Density-matrix bounds for the butadiynyl radical (HCCCC) as C1–C2–C3 bends, (5e, 5o)

The model geometry is planar Cs, with these bond lengths in Å: C1–C2 1.23; C2–C3 1.34; C3–C4 1.28; C1–H 1.07. Angles: C2–C1–H 180°, C1–C2–C3 180°, C4–C3–C2 168°. From there the angle C1–C2–C3 is set to θ = 90°, 105°, 120°, 135°, 150°, 165° and 180°, the two arms turning rigidly in the molecular plane, so that the dihedral C4–C3–C2–C1 is 180°. At each point H is the Coulomb Hamiltonian of 5 electrons in the 5 natural orbitals of a ²A′ CASSCF/cc-pVDZ solution, with 10 inner orbitals (10 a′) kept full. This finite model is defined by its integrals in double precision, and its lower bounds say nothing about the continuum.

Orbitals at 165° (Cs labels; main atomic weights):
1 (a″): π(C–C); C3 2p 35%, C2 2p 34%, C1 2p 18%
2 (a″): π(C1–C2, C3–C4); C1 2p 35%, C4 2p 28%, C3 2p 23%
3 (a′): in-plane π(C3–C4); C3 2p 50%, C4 2p 35%
4 (a″): π*(C1–C2, C3–C4); C4 2p 38%, C1 2p 30%, C2 2p 19%
5 (a″): π*(C–C); C2 2p 33%, C3 2p 30%, C4 2p 20%

E(θ) is H's lowest doublet eigenvalue, in millihartree (mEh) from −151.823 hartree. The correlation energy will mean its depth below Φ, the high-spin determinant of these orbitals with most weight in that state. How do the lower bounds hold up along this path, and what do they prove about its shape?

Energy bounds are rounded outwards (lower ones down, upper ones up). The gaps and percentages that follow come from the printed numbers, and are rounded up where marked ≤.

⟨H⟩ is linear in the one- and two-electron density matrices (the moments), so its minimum under conditions that every state obeys is a lower bound, here certified in interval arithmetic. The minimizing moments are called the optimum. With annihilators a, occupations n = a†a and their total N, ⟨B†B⟩ ≥ 0 for any linear combination B of monomials aa (D), a†a† (Q) or a†a (G). For aaa (T1) or a†aa (T2), the three-electron terms cancel in ⟨B†B + BB†⟩ ≥ 0. With S_z = S = 1/2, the sum rules are ⟨X(N↑ − 3)⟩ = ⟨X(N↓ − 2)⟩ = ⟨XS₊⟩ = 0 for X = 1 or a†a.

Full CI gives the trial state Ψ (²A′), which is numerically exact, so the gaps below are the lower bounds' own slack.
θ | natural occupations | weight of Φ | correlation energy | E ≤
90° | 1.96 1.91 1.00 0.09 0.04 | 0.94 | 48.6 | 34.922
105° | 1.96 1.92 1.00 0.09 0.04 | 0.94 | 47.8 | 10.886
120° | 1.96 1.92 1.00 0.09 0.04 | 0.94 | 48.5 | −11.719
135° | 1.95 1.91 1.00 0.09 0.04 | 0.93 | 49.5 | −29.765
150° | 1.95 1.91 1.00 0.09 0.04 | 0.93 | 50.1 | −42.696
165° | 1.95 1.91 1.00 0.09 0.04 | 0.93 | 50.5 | −50.520
180° | 1.95 1.91 1.00 0.09 0.04 | 0.93 | 50.6 | −53.265

Lower bounds, with each gap as a share of the correlation energy:
θ | DQ | DQG | DQG+T1 | DQG+T1+T2
90° | 11.4 (48%) | 33.409 (3.1%) | 34.880 (0.086%) | 34.921 (≤ 0.0021%)
105° | −19.8 (64%) | 9.203 (3.5%) | 10.838 (0.10%) | 10.885 (≤ 0.0021%)
120° | −45.0 (69%) | −13.498 (3.7%) | −11.788 (0.14%) | −11.721 (≤ 0.0042%)
135° | −64.0 (69%) | −31.606 (3.7%) | −29.854 (0.18%) | −29.767 (≤ 0.0041%)
150° | −77.7 (70%) | −44.596 (3.8%) | −42.799 (0.21%) | −42.697 (≤ 0.0020%)
165° | −86.4 (71%) | −52.470 (3.9%) | −50.631 (0.22%) | −50.521 (≤ 0.0020%)
180° | −89.6 (72%) | −55.237 (3.9%) | −53.380 (0.23%) | −53.267 (≤ 0.0040%)
mean seconds | 0.1 | 0.2 | 0.3 | 1.6

Next is the DQG optimum, uncertified. An eigenvalue is the least value of a condition's mean square over B with coefficients of norm 1 (– if above −10⁻⁵).
θ | DQG gap | largest difference from Ψ's occupations | T1 eigenvalue | T2 eigenvalue | gap closed by T1
90° | 1.513 | 0.0033 | −0.0054 | −0.0093 | 97%
105° | 1.683 | 0.0036 | −0.0052 | −0.0092 | 97%
120° | 1.779 | 0.0038 | −0.0054 | −0.0093 | 96%
135° | 1.841 | 0.0038 | −0.0056 | −0.0096 | 95%
150° | 1.900 | 0.0055 | −0.0060 | −0.0099 | 95%
165° | 1.950 | 0.0080 | −0.0061 | −0.010 | 94%
180° | 1.972 | 0.0092 | −0.0062 | −0.010 | 94%

At 90°, Ψ has the leading weights |22100⟩ 0.936, |20120⟩ 0.026, |11111⟩ 0.024 (digits are occupations of that point's natural orbitals, in order). The DQG optimum violates T1, for example on orbitals 1 [π(C–C)], 2 [π(C1–C2, C3–C4)] and 4 [π*(C1–C2, C3–C4)]. Take B₁ = a₄↑a₂↓a₁↑ and B₂ = a₄↓a₂↑a₁↑ (braces are anticommutators).
rounded mean of | Ψ | DQG
{B₁†, B₁} = n₁↑n₂↓n₄↑ + (1−n₁↑)(1−n₂↓)(1−n₄↑) = 1 − n₁↑ − n₂↓ − n₄↑ + n₁↑n₂↓ + n₁↑n₄↑ + n₂↓n₄↑ | 0.0084 | 0.0015
{B₂†, B₂} = n₁↑n₂↑n₄↓ + (1−n₁↑)(1−n₂↑)(1−n₄↓) | 0.0011 | 0.0006
{B₁†, B₂} = [n₁↑ + (1−n₁↑)]a†₂↓a†₄↑a₄↓a₂↑ = a†₂↓a†₄↑a₄↓a₂↑ | 0.0028 | 0.0050
In the last column the cross term's size exceeds the Cauchy–Schwarz limit √(0.0015×0.0006) = 0.0009. For B = B₁ − B₂, ⟨B†B + BB†⟩ = 0.0015 + 0.0006 − 2×0.0050 = −0.0079, against 0.0039 in Ψ. Alone, this 2×2 block, the better of two tried, gives E ≥ 33.612, closing 13% of the gap.

At 165°, Ψ has the leading weights |22100⟩ 0.933, |20120⟩ 0.027, |11111⟩ 0.026. The DQG optimum violates T1, for example on orbitals 1 [π(C–C)], 2 [π(C1–C2, C3–C4)] and 4 [π*(C1–C2, C3–C4)]. Take B₁ = a₄↑a₂↓a₁↑ and B₂ = a₄↓a₂↑a₁↑.
rounded mean of | Ψ | DQG
{B₁†, B₁} = n₁↑n₂↓n₄↑ + (1−n₁↑)(1−n₂↓)(1−n₄↑) = 1 − n₁↑ − n₂↓ − n₄↑ + n₁↑n₂↓ + n₁↑n₄↑ + n₂↓n₄↑ | 0.008 | 0.002
{B₂†, B₂} = n₁↑n₂↑n₄↓ + (1−n₁↑)(1−n₂↑)(1−n₄↓) | 0.002 | 0.000
{B₁†, B₂} = [n₁↑ + (1−n₁↑)]a†₂↓a†₄↑a₄↓a₂↑ = a†₂↓a†₄↑a₄↓a₂↑ | 0.003 | 0.006
In the last column B₂ has a mean square of about zero, which by Cauchy–Schwarz leaves no room for such a cross term. For B = B₁ − B₂, ⟨B†B + BB†⟩ = 0.002 + 0.000 − 2×0.006 = −0.010, against 0.004 in Ψ. Alone, this 2×2 block gives E ≥ −52.136, closing 17% of the gap.

That optimum also violates T2, for example on orbitals 2 [π(C1–C2, C3–C4)], 4 [π*(C1–C2, C3–C4)] and 5 [π*(C–C)]. Take B₁ = a†₂↓a₅↑a₂↑ and B₂ = a†₄↓a₅↑a₄↑.
rounded mean of | Ψ | DQG
{B₁†, B₁} = n₂↑(1−n₂↓)n₅↑ + (1−n₂↑)n₂↓(1−n₅↑) = n₂↓ − n₂↑n₂↓ + n₂↑n₅↑ − n₂↓n₅↑ | 0.008 | 0.002
{B₂†, B₂} = n₄↑(1−n₄↓)n₅↑ + (1−n₄↑)n₄↓(1−n₅↑) | 0.002 | 0.000
{B₁†, B₂} = [n₅↑ + (1−n₅↑)]a†₂↑a†₄↓a₄↑a₂↓ = a†₂↑a†₄↓a₄↑a₂↓ | 0.003 | 0.006
In the last column B₂ has a mean square of about zero, which by Cauchy–Schwarz leaves no room for such a cross term. For B = B₁ − B₂, ⟨B†B + BB†⟩ = 0.002 + 0.000 − 2×0.006 = −0.010, against 0.004 in Ψ. Alone, this 2×2 block gives E ≥ −52.164, closing 16% of the gap.

At 180°, where the DQG gap is largest in mEh, Ψ has the leading weights |22100⟩ 0.933, |20120⟩ 0.027, |11111⟩ 0.026. The DQG optimum violates T1, for example on orbitals 1 [π(C–C)], 2 [π(C1–C2, C3–C4)] and 4 [π*(C1–C2, C3–C4)]. Take B₁ = a₄↑a₂↓a₁↑ and B₂ = a₄↓a₂↑a₁↑.
rounded mean of | Ψ | DQG
{B₁†, B₁} = n₁↑n₂↓n₄↑ + (1−n₁↑)(1−n₂↓)(1−n₄↑) = 1 − n₁↑ − n₂↓ − n₄↑ + n₁↑n₂↓ + n₁↑n₄↑ + n₂↓n₄↑ | 0.008 | 0.002
{B₂†, B₂} = n₁↑n₂↑n₄↓ + (1−n₁↑)(1−n₂↑)(1−n₄↓) | 0.002 | 0.000
{B₁†, B₂} = [n₁↑ + (1−n₁↑)]a†₂↓a†₄↑a₄↓a₂↑ = a†₂↓a†₄↑a₄↓a₂↑ | 0.004 | 0.006
In the last column B₂ has a mean square of about zero, which by Cauchy–Schwarz leaves no room for such a cross term. For B = B₁ − B₂, ⟨B†B + BB†⟩ = 0.002 + 0.000 − 2×0.006 = −0.010, against 0.002 in Ψ. Alone, this 2×2 block gives E ≥ −54.899, closing 17% of the gap.

That optimum also violates T2, for example on orbitals 2 [π(C1–C2, C3–C4)], 4 [π*(C1–C2, C3–C4)] and 5 [π*(C–C)]. Take B₁ = a†₂↓a₅↑a₂↑ and B₂ = a†₄↓a₅↑a₄↑.
rounded mean of | Ψ | DQG
{B₁†, B₁} = n₂↑(1−n₂↓)n₅↑ + (1−n₂↑)n₂↓(1−n₅↑) = n₂↓ − n₂↑n₂↓ + n₂↑n₅↑ − n₂↓n₅↑ | 0.008 | 0.002
{B₂†, B₂} = n₄↑(1−n₄↓)n₅↑ + (1−n₄↑)n₄↓(1−n₅↑) | 0.002 | 0.000
{B₁†, B₂} = [n₅↑ + (1−n₅↑)]a†₂↑a†₄↓a₄↑a₂↓ = a†₂↑a†₄↓a₄↑a₂↓ | 0.004 | 0.006
In the last column B₂ has a mean square of about zero, which by Cauchy–Schwarz leaves no room for such a cross term. For B = B₁ − B₂, ⟨B†B + BB†⟩ = 0.002 + 0.000 − 2×0.006 = −0.010, against 0.002 in Ψ. Alone, this 2×2 block gives E ≥ −54.927, closing 16% of the gap.

One point's lower bound and another's upper bound enclose E(90°) − E(180°), which the trial energies put at 88.187.
conditions | at least | at most | width over that
DQG | 33.409 − (−53.265) = 86.674 | 34.922 − (−55.237) = 90.159 | 4.0%
DQG+T1 | 34.880 − (−53.265) = 88.145 | 34.922 − (−53.380) = 88.302 | 0.18%
DQG+T1+T2 | 34.921 − (−53.265) = 88.186 | 34.922 − (−53.267) = 88.189 | 0.0034%
DQG proves that 180° is the lowest of these points in this orbital space, whereas DQ cannot rule out 135°, 150° or 165°.